Stark shift of 4-methyleneoxetan-2-one at 20 kV/cm

Treat 4-methyleneoxetan-2-one (SMILES C=C1CC(=O)O1) as a rigid rotor with principal axes a, b and c, ignoring nuclear spin. Its calculated dipole (B3LYP/def2-SVPD) is 2.85 D along the a axis and 2.32 D along the b axis. With no angular momentum about the field, a state is a function of the field's direction n = (x, y, z) in the frame (a, b, c). In GHz, with its rounded rotational constants, a coupling of 0.5034 per D·kV/cm and L = −i n×∇ on the unit sphere,

H = 12.2 L_x² + 2.77 L_y² + 2.29 L_z² − 28.7x − 23.4y.

Bound its lowest eigenvalue E, and how well 20 kV/cm orients the dipole. All claims are about this model, not about experiment.

Bounds, including derived ones and any figure marked "at least", are rounded outwards (lower ones down, upper ones up), and the field term's minimum is rounded down. Gaps and percentages come from the printed bounds.

The field term alone gives E ≥ −37.0304. To use the kinetic energy, take Barta's bound E ≥ min Hψ/ψ with ψ = exp(k·n). The linear part of this local energy is (5.06k_x − 28.7)x + (14.49k_y − 23.4)y, when k_z = 0, and the rest is −12.2(n×k)_x² − 2.77(n×k)_y² − 2.29(n×k)_z². Cancelling the linear part, with k ≈ (5.67, 1.61, 0), proves E ≥ −121.0, worse than before. The better choice k = (1.6, 0.8, 0) has

Hψ/ψ ≈ −20.604x − 11.808y − 1.466x² + 5.862xy − 5.862y² − 14.899z².

Add 14.9(x² + y² + z² − 1), which is zero, and complete the squares:

13.43(x + 0.2182y − 0.7668)² + 8.398(y − 0.4354)² + 0.0008z² − 24.392.

Done in exact fractions, this gives E ≥ −24.40.

From above, k = (2.05, 1, 0) has |⟨n⟩| = coth 2|k| − 1/(2|k|) = 0.781006, with |k| = 2.28090, and energy (0.781006/2.28090)(2.53·2.05² + 7.245·1² − 28.7·2.05 − 23.4·1). Hence E ≤ −22.03.

For a convergent ladder, keep the spherical harmonics up to J, and within the rest replace the field term by its minimum, about −37.0304. That lowers H and leaves only shell J + 1 coupled; higher shells lie above 2.29(J + 2)(J + 3) − 37.0304. At J = 0 the coupled levels solve E = −28.7²/[3(−31.97 − E)] − 23.4²/[3(−22.54 − E)], the rest of shell 1 lies at −22.06, and the bound is the least of all these.

J | lower | Ritz (upper) | gap/|E| | time
0 | −41 | 0 | 185% | 4 ms
1 | −32 | −17 | 68% | 4 ms
2 | −23.3 | −21.5 | 8.1% | 5 ms
3 | −22.180 | −22.101 | 0.36% | 5 ms
4 | −22.1453 | −22.1429 | 0.011% | 6 ms
5 | −22.144505 | −22.144457 | 0.00022% | 7 ms
6 | −22.144493 | −22.144491 | 9.0×10⁻⁶% | 10 ms

So the exponentials miss E by 10% from below and 0.52% from above, and the ladder passes them at J = 2 and J = 3. Second-order perturbation theory, −(28.7²/5.06 + 23.4²/14.49)/3 = −66.9, is too low by at least 44. Harmonic libration about the field, with quanta 13.02 and 22.00, gives half their sum less 37.0304, or −19.52, too high by at least 2.6. Taken alone, the dipole along a gives [−17.957, −17.956] and the dipole along b gives [−9.1051, −9.1050]; their sum is too low by at least 4.9.

E is concave in the field, and its slope against the relative field is −√(28.7² + 23.4²)⟨cos⟩, for the angle between dipole and field. At 19.8 and 20.2 kV/cm it is at least −21.86225 and −22.42717, against at most −22.14449 midway. So (−21.86225 + 22.14449)/0.01 ≤ √(28.7² + 23.4²)⟨cos⟩ ≤ (−22.14449 + 22.42717)/0.01, and for 4-methyleneoxetan-2-one ⟨cos⟩ lies in [0.7621, 0.7634]. The last Ritz state has ⟨n⟩ = (0.699, 0.35, 0), uncertified, for a dipole along (0.775, 0.632, 0). The next eigenvalue of this H, 5.06 above E without a field, lies in [−6.277519, −6.277487] by the last row's matrices, which is 15.8669 to 15.8671 above it.

Gaps and ratios use the printed bounds unless stated. Intermediate decimals and uncertified values are each rounded from full precision. The comparisons with E use the table's best bounds, which are tighter than the worked exponentials'.